The third S° level of four bosons on a centre of charge 6, by projecting the repulsion

Four identical spinless bosons of unit mass and charge −1 move around a fixed charge Z = 6. In the continuum and in atomic units, H = Σᵢ(pᵢ²/2 − 6/rᵢ) + Σᵢ<ⱼ 1/rᵢⱼ. The sector S° has L = 0 and odd parity, with multiplets at E₁ ≤ E₂ ≤ …. Enclose E₃.

Bounds and ranges are rounded outwards (lower ends down, upper ends up), with the blocks' levels rounded down. The shares kept and each step's gap come from the printed numbers.

Without repulsion the orbitals lie at −18/n², and S° begins with 1s2p3p4p and 1s2p3d4d at −25.625; 1s2p3p5p and 1s2p3d5d at −25.22. So E₃ ≥ −25.22. As Z → ∞ the third level becomes 95.5% 1s2p3p5p and 4.5% 1s2p3d5d. The hydrogenic Slater integrals of 1s2p3p5p, in units of Z, are F⁰ = 59/243, G¹ = 112/2187 for 1s2p; F⁰ = 1783/16384, G¹ = 891/65536 for 1s3p; F⁰ = 0.03949, G¹ = 0.002787 for 1s5p; F⁰ = 36697/390625, F² = 2022/78125, G⁰ = 96768/9765625, G² = 110592/9765625 for 2p3p; F⁰ = 0.03648, F² = 0.004795, G⁰ = 0.001446, G² = 0.001906 for 2p5p; F⁰ = 0.03256, F² = 0.007868, G⁰ = 0.001575, G² = 0.002081 for 3p5p.

For a projector P on pair functions, Cauchy–Schwarz gives 1/r₁₂ ≥ P(P r₁₂ P)⁻¹P (Bazley). With a single function this replaces ⟨1/r₁₂⟩ by 1/⟨r₁₂⟩. At Z = 6 the six pairs of 1s2p3p5p S° are:
pair | number | ⟨1/r₁₂⟩ | ⟨r₁₂⟩ | share kept
1s2p P° | 1 | F⁰ + G¹/3 = 1.559 | 0.8514 | 75%
1s3p P° | 1 | F⁰ + G¹/3 = 0.6801 | 2.097 | 70%
1s5p P° | 1 | F⁰ + G¹/3 = 0.2425 | 6.089 | 68%
2p3p Pᵉ | 1 | F⁰ − F²/5 − G⁰ + G²/5 = 0.4867 | 2.298 | 89%
2p5p Pᵉ | 1 | F⁰ − F²/5 − G⁰ + G²/5 = 0.2067 | 6.159 | 79%
3p5p Pᵉ | 1 | F⁰ − F²/5 − G⁰ + G²/5 = 0.1790 | 6.494 | 86%
Summed over pairs, that keeps 2.57 of a repulsion of 3.35. With 1s2p3d5d mixed in, the first-order repulsion is 0.55824Z = 3.35.

Let P cover all pairs from 1s, 2p–5p, 3d–5d, so that a boson outside this set feels no repulsion. Lower all omitted orbitals of each l to the first of them, written for instance ≥4f (Fox). This comparison Hamiltonian splits into blocks. The inner block, with all four in the set, has 112 states, starting at −22.696, −22.559 and −22.382. The others have infinitely degenerate levels. Here are the lowest few, one for each symmetry of the core, which is named by its largest component:
1s2p P° + ≥4f, ≥4f: −21.260 − 18/16 − 18/16 ≥ −23.510
1s2p3p Pᵉ + ≥6p: −22.306 − 18/36 ≥ −22.806
1s2p3d D° + ≥6d: −22.222 − 18/36 ≥ −22.722
1s + ≥4f, ≥4f, ≥4f: −18.000 − 18/16 − 18/16 − 18/16 ≥ −21.375
The first undercuts −22.382, so E₃ ≥ −23.510.

Next we add hydrogenic shells or compact orbitals r^(l+j) exp(−4.8r), j = 0, 1, …, whose one-boson levels are also replaced by lower bounds. Compact (1,1) means one s and one p in all. At each step E₃ lies above the lesser of the two block columns, and below full CI in the same orbitals, all verified in interval arithmetic. Gaps are relative to 2.908, the best CI energy's rise above −25.22, and times leave out the integrals and the other moves.
step | added | states | inner block's third level | lowest other block | CI | gap | seconds | other moves tried, and their gaps
1 | 1s, 2p–5p, 3d–5d | 112 | −22.382 | P° + ≥4f, ≥4f at −23.510 | −21.757 | 60% | 0.1 | –
2 | 6p–7p, 6d–7d, 4f–5f, 5g | 1878 | −22.525 | Pᵉ + ≥8p at −22.580 | −22.256 | 11% | 0.5 | –
3 | compact (1,1) | 2522 | −22.425 | Pᵉ + ≥8p at −22.480 | −22.294 | 6.4% | 2.3 | 8p: 9.1%
4 | compact (2,2,1) | 4412 | −22.357 | Pᵉ + ≥8p at −22.415 | −22.308 | 3.7% | 1.4 | 8p: 4.4%
5 | 8p, 8d | 6901 | −22.357 | Pᵉ + ≥9p at −22.356 | −22.308 | 1.7% | 5.8 | –
6 | compact (3,3,2,1) | 13166 | −22.342 | Pᵉ + ≥9p at −22.341 | −22.311 | 1.1% | 15 | 9p, 9d: 1.7%
7 | compact (5,4,3,2) | 23780 | −22.334 | Pᵉ + ≥9p at −22.334 | −22.312 | 0.76% | 7.2 | 9p, 9d: 1.1%
8 | compact (7,6,5,4,3) | 82864 | −22.327 | Pᵉ + ≥9p at −22.327 | −22.312 | 0.52% | 90 | 9p, 9d: 0.76%
Step 2 moves the limiting block's ≥4f to ≥6f for two bosons, worth 18(1/16 − 1/36 + 1/16 − 1/36) = 1.25, and the bound, now set by Pᵉ + ≥8p, gains 0.930. Step 5 moves the limiting block's ≥8p to ≥9p, worth 18(1/64 − 1/81) = 0.0590, and the bound, now set by the inner block, gains 0.058. Thus −22.327 ≤ E₃ ≤ −22.312, from step 8.

These diagnostics are uncertified, and use unrounded values. The last CI state's repulsion of 2.47 comes mainly from the pair symmetries below. The fourth column is the share that the projection misses in each step's own CI state. The last is how far the third inner level, whichever state that then is, falls if this symmetry's repulsion is dropped.
symmetry | pairs | repulsion | missed at steps 1–8 | fall
P° | 2.90 | 1.84 | 16%, 12%, 4.3%, 2.1%, 2.1%, 1.4%, 1.1%, 0.69% | 1.96
Pᵉ | 2.90 | 0.573 | 12%, 0.85%, 0.80%, 0.32%, 0.32%, 0.13%, 0.069%, 0.020% | 0.509
D | 0.10 | 0.0297 | 16%, 1.9%, 1.8%, 0.51%, 0.50%, 0.12%, 0.094%, 0.032% | 0.517
D° | 0.10 | 0.0259 | 11%, 1.1%, 1.1%, 0.88%, 0.87%, 0.48%, 0.29%, 0.074% | 0.402
In all 0.013 is missed, 99% of it in P° pairs, against a last gap of 0.015. Traces aside, the CI state (in brackets, the inner block's) has 1.000 (1.000) s, 2.899 (2.904) p and 0.101 (0.096) d bosons, and in unscreened orbitals it includes 54% (54%) 1s2p3p6p, 14% (14%) 1s2p4p6p, 12% (12%) 1s2p3p4p and 6.3% (6.3%) 1s2p3p7p.

Only a core of unnatural parity couples with a free boson to S°. The S° continuum starts at the lowest Pᵉ level of three bosons, which a separate calculation puts in [−22.091, −22.090]. So E₃ is bound by 0.221 to 0.237. Step 8's other eigenvalues put E₁ in [−22.481, −22.467] and E₂ in [−22.381, −22.368]. With the inner block's next level in place of its third, the best step gives only E₄ ≥ −22.327, which proves no gap above E₃.

Beyond first order, Δ = E₃ + (1261/1800)Z² − 0.55824Z lies in [−0.457, −0.441]. Projection and CI at other charges give:
Z = 4 (1s, 2p–12p, 3d–10d, 4f–7f, 5g–7g, 6h–7h + 9 compact): E₃ in [−9.448, −9.404], Δ in [−0.473, −0.428]
Z = 10 (1s, 2p–6p, 3d–6d, 4f + 25 compact): E₃ in [−64.951, −64.916], Δ in [−0.478, −0.442]